Ground-state phase diagram of the Ising model on the rock-salt lattice

The infinite rock-salt lattice consists of the integer points (x, y, z), of type A where x + y + z is even and B where it is odd, with metric R² = x² + y² + z². Each site has a spin σ = ±1, and H = Σ J σᵢσⱼ − Σ h σᵢ, counting each pair once, with couplings labelled by symmetry class.

class | R² | example | pairs per site
1 | 1 | (0,0,0) to (1,0,0), A–B | 3
2′ | 2 | (1,0,0) to (0,1,0), B–B | 3

Bound the ground-state energy per site, E₀, for all real J₁, J₂′, h_A and h_B.

With spatial averages M = ⟨σ⟩ and C = ⟨σᵢσⱼ⟩, the energy per site is E = −(1/2)h_A M_A − (1/2)h_B M_B + 3J₁C₁ + 3J₂′C₂′. An inequality that holds in every state of a small cluster can be averaged over all the cluster's symmetry images. That makes it a linear constraint on these moments in any configuration, periodic or not. Below, a, b, c, … are the values on a cluster's sites, in order, and brackets give the classes of their pairs. A star marks the image under reversal of all spins.

On the pair a (0,0,0), b (1,0,0) [types AB; in class 1], L₁ = ⟨(1−a)(1−b)⟩ = 1 − M_A − M_B + C₁ ≥ 0.
On the sites of L₁, L₂ = ⟨(1−a)(1+b)⟩ = 1 − M_A + M_B − C₁ ≥ 0.
On (1,0,0), (0,1,0) [types BB; in class 2′], L₃ = ⟨(1−a)(1−b)⟩ = 1 − 2M_B + C₂′ ≥ 0.
On the right triangle a (0,0,0), b (1,0,0), c (0,1,0) [types ABB; ab, ac in class 1; bc in 2′], ⟨(b+c−a)²⟩ = 3 − 4C₁ + 2C₂′ ≥ 1, as the sum is odd, so L₄ = 1 − 2C₁ + C₂′ ≥ 0.
On the sites of L₄, (a+b+c)² ≥ 1 gives L₅ = 1 + 2C₁ + C₂′ ≥ 0.
On the regular tetrahedron a (1,0,0), b (0,1,0), c (0,0,1), d (1,1,1) [types BBBB; all pairs in class 2′], ⟨(a+b+c+d−1)²⟩ = 5 − 8M_B + 12C₂′ ≥ 1, so L₆ = 1 − 2M_B + 3C₂′ ≥ 0.
On the tetrahedron a (0,0,0), b (1,0,0), c (0,1,0), d (0,0,1) [types ABBB; ab, ac, ad in 1; bc, bd, cd in 2′], ⟨(a+b+c+d−1)²⟩ = 5 − 2M_A − 6M_B + 6C₁ + 6C₂′ ≥ 1, so L₇ = 2 − M_A − 3M_B + 3C₁ + 3C₂′ ≥ 0.
On the sites of L₇, ⟨(b+c+d−a+1)²⟩ = 5 − 2M_A + 6M_B − 6C₁ + 6C₂′ ≥ 1, so L₈ = 2 − M_A + 3M_B − 3C₁ + 3C₂′ ≥ 0.
On a (0,0,0), b (1,0,0), c (0,1,0), d (1,1,0), e (0,0,1), f (1,0,1), g (1,1,1) [types ABBABAB], add these lines, whose means follow the arrows:
  −(a + d + f) → −3M_A
  −(c + e + g) − 2b → −5M_B
  ab + ac + ae + bd + bf + cd + dg + ef + fg → 9C₁
  bc + be + bg + ce + cg + eg → 6C₂′
Over 2⁷ states the least sum is −5, so L₉ = 5 − 3M_A − 5M_B + 9C₁ + 6C₂′ ≥ 0.
On the sites of L₉, add:
  −(a + d + f) → −3M_A
  2b + c + e + g → 5M_B
  −(ab + ac + ae + bd + bf + cd + dg + ef + fg) → −9C₁
  bc + be + bg + ce + cg + eg → 6C₂′
Over 2⁷ states the least sum is −5, so L₁₀ = 5 − 3M_A + 5M_B − 9C₁ + 6C₂′ ≥ 0.

These and their starred images, with the obvious 1 − C₂′ ≥ 0, enclose a polytope with 16 vertices, listed here up to reversal. As E is linear, its least value at a vertex bounds E₀ from below.

vertex | k with Lₖ = 0 | M_A | M_B | C₁ | C₂′ | E
I | 1, 2, 2*, 3, 4, 8*, 10* | 1 | 1 | 1 | 1 | (6J₁ + 6J₂′ − h_A − h_B)/2
II | 1, 1*, 2, 3*, 5, 7*, 9* | 1 | −1 | −1 | 1 | (6J₂′ + h_B − 6J₁ − h_A)/2
III | 1, 2, 6, 6*, 7, 8, 9, 10 | 1 | 0 | 0 | −1/3 | (−2J₂′ − h_A)/2
IV | 4, 6, 6*, 8, 8*, 10, 10* | 0 | 0 | 1/3 | −1/3 | J₁ − J₂′
V | 5, 6, 6*, 7, 7*, 9, 9* | 0 | 0 | −1/3 | −1/3 | −J₁ − J₂′
VI | 1, 2, 3, 4, 6, 8*, 10 | 1 | 1/2 | 1/2 | 0 | (6J₁ − 2h_A − h_B)/4
VII | 1, 2, 3*, 5, 6*, 7*, 9 | 1 | −1/2 | −1/2 | 0 | (h_B − 6J₁ − 2h_A)/4
VIII | 1, 3, 6, 7 | 1/2 | 1/2 | 0 | 0 | (−h_A − h_B)/4
IX | 2, 3*, 6*, 8 | 1/2 | −1/2 | 0 | 0 | (h_B − h_A)/4

Periodic structures realize these:
I: σ = +1 everywhere.
II: σ = +1 on type A and σ = −1 on type B.
III: σ = −1 only at (0,0,1), with periods (1,0,1), (1,0,−1), (0,2,0) (4-site cell).
IV: σ = −1 only where y ≡ 0 mod 2 (4-site cell).
V: σ = −1 only where x + z ≡ 0 mod 2 (4-site cell).
VI: σ = −1 only at (1,0,0), with periods (2,0,0), (0,2,0), (0,0,2) (8-site cell).
VII: σ = −1 only at (1,0,0), (0,1,0), (0,0,1), with periods (2,0,0), (0,2,0), (0,0,2) (8-site cell).
VIII: σ = −1 only at (0,0,0), (1,1,1), with periods (2,0,0), (0,2,0), (0,0,2) (8-site cell).
IX: σ = −1 only at (0,0,0), (1,0,0), (0,1,0), (0,0,1), with periods (2,0,0), (0,2,0), (0,0,2) (8-site cell).

As all 16 are realized, the bound is always exact. A realized vertex is a ground state wherever no adjacent vertex (in brackets) is lower, for example:
VII: 12J₂′ + h_B ≥ 6J₁ (II), 12J₂′ + 4h_A ≥ 6J₁ + 3h_B (II*), 6J₁ ≥ 4J₂′ + h_B (III), 2J₁ + 2h_A ≥ 4J₂′ + h_B (V), 2J₁ + h_A ≥ 0 (VIII*), 6J₁ + h_A ≥ 0 (IX).
VIII: 12J₂′ + 3h_A ≥ 12J₁ + h_B (II*), h_B ≥ 4J₂′ + h_A (III), 6J₁ ≥ h_A (VI), h_A ≥ 2J₁ (VII*).
IX: 12J₁ + 12J₂′ + 3h_A + h_B ≥ 0 (I*), 4J₂′ + h_A + h_B ≤ 0 (III), 2J₁ + h_A ≥ 0 (VI*), 6J₁ + h_A ≤ 0 (VII).

The last table starts from the box in which each moment has its own range, and admits the Lₖ by cluster size. It counts the region's vertices and those that a structure realizes. The searches whose results were kept took 0.2 s, with candidate clusters and inequalities already listed.

inequalities | vertices | realized | relative volume
none | 16 | 4 | 7.00
up to 2 sites | 8 | 4 | 1.46
up to 3 sites | 6 | 4 | 1.17
up to 4 sites | 20 | 16 | 1.01
up to 7 sites | 16 | 16 | 1.00